Density-matrix conditions for a C₁₀H₁₀ dianion with one square in the Pariser–Parr–Pople model

The neutral parent is C₁₀H₁₀, with the SMILES [CH2]C(=C)C1=C([CH2])C(=C)C1=C. Its 10 carbons, numbered in that order, have one π orbital each, and the 10 bonds are 1–2–3, 4–5–6, 7–8, 9–10, 2–4, 4–9, 5–7 and 7–9. The Hamiltonian is H = −t Σ hᵢⱼ + U Σ nᵢ↑nᵢ↓ + Σ Vᵢⱼ(nᵢ − 1)(nⱼ − 1), where hᵢⱼ = Σσ (c†ᵢσ cⱼσ + h.c.) hops along a bond. Here t = 2.4 eV and U = 11.13 eV. The geometry is idealized as flat, with bonds of 1.4 Å, regular rings, radial bonds from the rings and 120° angles in the chains; 1–2–4–5 is trans. The last sum has each pair of atoms once. At r Å apart, Vᵢⱼ is the Mataga–Nishimoto form U/(1 + Ur/14.4) rounded to 0.01 eV, which at the shortest distances gives 5.35 eV at 1.40 Å, 4.40 eV at 1.98 Å and 3.87 eV at 2.425 Å.

We bound E₀, the lowest energy of this finite lattice model with 12 π electrons and any spin, by minimizing ⟨H⟩ under conditions that every two-electron density matrix obeys. The dual solutions are verified in interval arithmetic.

Bounds are rounded outwards (lower ones down, upper ones up). Gaps, gains and their percentages come from the printed numbers.

The Hückel levels are ±5.904, ±3.782, ±2.400, ±1.638 and 0 (twice) eV, so 12 free electrons close a shell below a gap of 1.638 eV. The best determinant found, which breaks spin symmetry with |n↑ − n↓| up to 0.57, gives E₀ ≤ 7.081 eV and a Lanczos vector of spin 0 over 44,100 determinants gives E₀ ≤ 4.998 eV, a correlation energy of 2.083 eV.

Averaged over spin rotations and the symmetry (1↔3, 5↔9, 6↔10), the one- and two-electron density matrices have 1391 distinct entries, which fix ⟨H⟩ and are tied by ⟨Σnᵢ⟩ = 12 and ⟨c†c(Σnᵢ − 12)⟩ = 0. Condition D asks for ⟨A†A⟩ ≥ 0 for every combination A of products cc, which gives blocks of 55 singlet and 45 triplet pairs. Alone, it lets all 66 electron pairs take the ground state of two electrons with the one-body terms divided by 11, after the products of charges are expanded. That energy is at least −4.0043 eV for a singlet and −4.0039 eV for a triplet, so E₀ ≥ 165.57 + 66×(−4.0043) = −98.7138 eV. This puts 6.22 electrons in one orbital.

Q does the same for c†c†, and G for c†c less a constant, with 100 charge and 100 spin operators. T1 and T2 ask for ⟨A†A + AA†⟩ ≥ 0 with A made of ccc or of c†cc, in which three-electron terms cancel. Here their terms lie on at most two atoms or on one of the 15 connected triples. Symmetry splits the blocks further.

conditions | largest block | seconds | E₀ ≥ | gap/correlation energy
DQ | 34 | 3.1 | −5.157 | 488%
DG | 58 | 7.5 | 2.926 | 99%
DQG | 58 | 8.6 | 4.349 | 31%
DQG + T1 | 66 | 11 | 4.489 | 24%
DQG + T2 terms within a bond | 58 | 9.5 | 4.349 | 31%
DQG + T2 terms on any two atoms | 160 | 14 | 4.435 | 27%
DQG + T1 + T2 | 205 | 27 | 4.644 | 17%

The optima found violate the missing conditions by these lowest eigenvalues, for A with a unit vector of coefficients over distinct products of spin orbitals.

optimum | Q (singlet, triplet) | G (charge, spin) | T1 (spin ½, 3/2) | T2 (spin ½, 3/2)
D | −4.9, −4.9 | −30, −31 | −4.9, −2.0 | −22, −22
DQ | imposed | −2.6, −2.2 | −0.47, −0.36 | −2.5, −1.9
DG | −0.17, −0.040 | imposed | −0.10, −0.00064 | −0.13, −0.025
DQG | imposed | imposed | −0.015, −0.0081 | −0.018, −0.0096
DQG + T1 | imposed | imposed | imposed | −0.013, −0.0070

A most violated T2 operator at the DQG optimum has 1%, 81% and 18% of its weight on one, two and three atoms. Of the 0.295 eV that T1 and T2 gain together, T1 alone brings 47% and T2 within bonds 0%. Taking one block out of DQG lowers its unrounded bound (in eV) by 7.251 for G's charge block, 1.132 for Q's singlets, 0.465 for G's spin block, 0.171 for D's singlets, 0.074 for Q's triplets and 0.001 for D's triplets. Some of the uncertified optimal moments compare with the symmetry-averaged trial state's as follows.

moment | DQ | DQG | all five | trial state
⟨n₁⟩ | 1.175 | 1.383 | 1.408 | 1.450
⟨n₂⟩ | 1.281 | 1.081 | 1.078 | 1.076
⟨n₄⟩ | 1.215 | 1.146 | 1.125 | 1.106
⟨n₅⟩ | 1.215 | 1.072 | 1.073 | 1.075
⟨n₆⟩ | 1.238 | 1.279 | 1.281 | 1.295
⟨n₁↑n₁↓⟩ | 0.175 | 0.399 | 0.425 | 0.468
⟨n₂↑n₂↓⟩ | 0.285 | 0.239 | 0.242 | 0.247
⟨n₄↑n₄↓⟩ | 0.217 | 0.225 | 0.227 | 0.231
⟨n₅↑n₅↓⟩ | 0.219 | 0.209 | 0.224 | 0.235
⟨n₆↑n₆↓⟩ | 0.239 | 0.309 | 0.316 | 0.333
⟨h₁₂⟩ | 0.457 | 1.190 | 1.186 | 1.225
⟨h₂₄⟩ | 0.475 | 0.755 | 0.787 | 0.712
⟨h₄₅⟩ | 0.326 | 0.843 | 0.859 | 0.888
⟨h₅₆⟩ | 0.454 | 1.315 | 1.332 | 1.368
⟨h₅₇⟩ | 0.350 | 0.719 | 0.721 | 0.674
⟨S₁·S₂⟩ | −0.012 | −0.203 | −0.190 | −0.187
⟨S₂·S₄⟩ | −0.021 | −0.103 | −0.101 | −0.073
⟨S₄·S₅⟩ | −0.022 | −0.115 | −0.109 | −0.100
⟨S₅·S₆⟩ | −0.015 | −0.296 | −0.293 | −0.288
natural occupation 5 | 1.057 | 1.744 | 1.797 | 1.888
natural occupation 6 | 1.051 | 1.737 | 1.745 | 1.819
natural occupation 7 | 1.004 | 0.473 | 0.398 | 0.207
natural occupation 8 | 1.000 | 0.180 | 0.183 | 0.151

As the electron number N varies, the first three rungs give these lower bounds.

N | best determinant | trial spin | E₀ ≤ | DQ | DG | DQG | last gap/correlation energy
8 | −15.179 | 0 | −17.262 | −27.417 | −18.086 | −17.911 | 31%
9 | −16.993 | 1/2 | −19.061 | −34.508 | −20.057 | −19.909 | 41%
10 | −15.031 | 1 | −16.675 | −37.861 | −17.413 | −17.311 | 39%
11 | −5.863 | 1/2 | −7.931 | −23.378 | −9.556 | −8.779 | 41%
12 | 7.081 | 0 | 4.998 | −5.157 | 2.926 | 4.349 | 31%